Diffusion coefficient of an exclusion process whose hops depend on four neighbours

Each site of an infinite chain is empty (0) or holds a particle (1). Strings of adjacent sites change at these rates:
001000 ⇌ 000100: 1 both ways
001010 ⇌ 000110: 3 both ways
001011 ⇌ 000111: 1 both ways
011000 ⇌ 010100: 3 both ways
011001 ⇌ 010101: 1 both ways
011010 ⇌ 010110: 2 both ways
011011 ⇌ 010111: 1 both ways
101001 ⇌ 100101: 5 both ways
101010 ⇌ 100110: 1 both ways
101011 ⇌ 100111: 2 both ways
111000 ⇌ 110100: 1 both ways
111001 ⇌ 110101: 2 both ways
111010 ⇌ 110110: 1 both ways
111011 ⇌ 110111: 1 both ways
In equilibrium the sites are independent, and 0, 1 have probabilities 1/3, 2/3. Particles are conserved, so there is no gap: if nothing else is conserved, hydrodynamics predicts that a wave of small wave number k relaxes at the rate Dk². Bound the Green–Kubo coefficient D.

Bounds are rounded outwards (lower ones down, upper ones up). Percentages come from the printed bounds, and the one after “at least” is rounded down.

The density is 2/3, and the particle number's variance per site is χ = 2/9. By the Varadhan–Spohn formula, Dχ is the infimum of ΣPc(d + δG)². The sum is over the forward moves, of probability P, rate c and particle displacement d, and δG is the change in any weighted count G of local patterns. G = 0 gives Dχ ≤ (2/729) + (4/729)(3) + (8/729) + (4/729)(3) + (8/729) + (8/729)(2) + (16/729) + (8/729)(5) + (8/729) + (16/729)(2) + (8/729) + (16/729)(2) + (16/729) + (32/729) = 242/729, so D ≤ 121/81.

Upper bounds. Let N count a pattern, with * for any site. Scaling one count optimally removes b²/A, where b = ΣPc·d·δG and A = ΣPc·δG². For G = N(1**11) − N(11**1), the flux Pc, in units of 1/59049, splits by (d, δG) as (1, −2): 224, (1, −1): 4048, (1, 0): 12482, (1, 1): 2784, (1, 2): 64. The distinct gains from a pattern of up to 5 sites that contains no 0, alone or less its mirror image:
G | b | A | D ≤
N(1*11) | 32/2187 | 928/6561 | 1.488
N(1**11) | −88/6561 | 0.2410 | 1.491
N(1*111) | 16/2187 | 0.1211 | 1.492
N(1*11) − N(11*1) | 64/2187 | 1568/6561 | 1.478
N(1**11) − N(11**1) | −176/6561 | 0.1352 | 1.470
N(1*111) − N(111*1) | 32/2187 | 0.1631 | 1.488
Together, N(1**11) − N(11**1), N(1*111) − N(111*1) and N(1*11) − N(11*1) have A = [[7984,2592,−4128], [2592,9632,7776], [−4128,7776,14112]]/59049 and b = (−176/6561, 32/2187, 64/2187). The weights −A⁻¹b = (0.425, −0.371, 0.206) remove b·A⁻¹b, and give D ≤ 1.446.

Lower bounds. Take other reversible rates a, of either sign, on the same moves, such that forward minus backward rates in a window equal h(window less its last site) − h(window less its first). Then ΣPa·δG = 0 for every G, and Cauchy–Schwarz gives Dχ ≥ (ΣPad)²/Σ(Pa²/c).
With each rule padded to 6 sites, take a = −6 for 001000→000100, 5 for 001010→000110, 4 for 001011→000111, 5 for 011000→010100, 11 for 011001→010101, 9 for 011010→010110, 8 for 011011→010111, 6 for 101001→100101, 11 for 101010→100110, 10 for 101011→100111, 4 for 111000→110100, 10 for 111001→110101, 8 for 111010→110110, 7 for 111011→110111. Then h = −6[**1**] + 6[**1*1] + 11[**11*] − 7[**111] − 6[*1**1] − 5[*1*1*] + 7[*1*11] + 11[*11**] − 7[*111*] − 6[1**1*] + 6[1*1**] + 7[11*1*] − 7[111**], where brackets test a pattern. So Dχ ≥ (44/27)²/(10.88), and D ≥ 1.098.

Optimizing over all patterns, or all such rates, within a window:
sites | independent choices of a | D ≥ | D ≤ | seconds
2 | – | – | 1.494 | <0.01
3 | – | – | 1.494 | <0.01
4 | – | – | 1.478 | <0.01
5 | – | – | 1.446 | 0.01
6 | 3 | 1.098 | 1.392 | 0.02
7 | – | – | 1.389 | 0.1
8 | 6 | 1.105 | 1.383 | 0.6
10 | 21 | 1.313 | – | 1

So 1.313 ≤ D ≤ 1.383, a width of 5.1% of the upper bound. The uncorrelated estimate G = 0 is too high by at least 8.0%. With the same rates at other densities (a on 8 sites, G on 7):
density | bound from G = 0 | D ≥ | D ≤
2/11 | 1.320 | 1.094 | 1.210
2/5 | 1.538 | 0.9321 | 1.338
6/7 | 1.260 | 1.177 | 1.235
18/19 | 1.103 | 1.090 | 1.099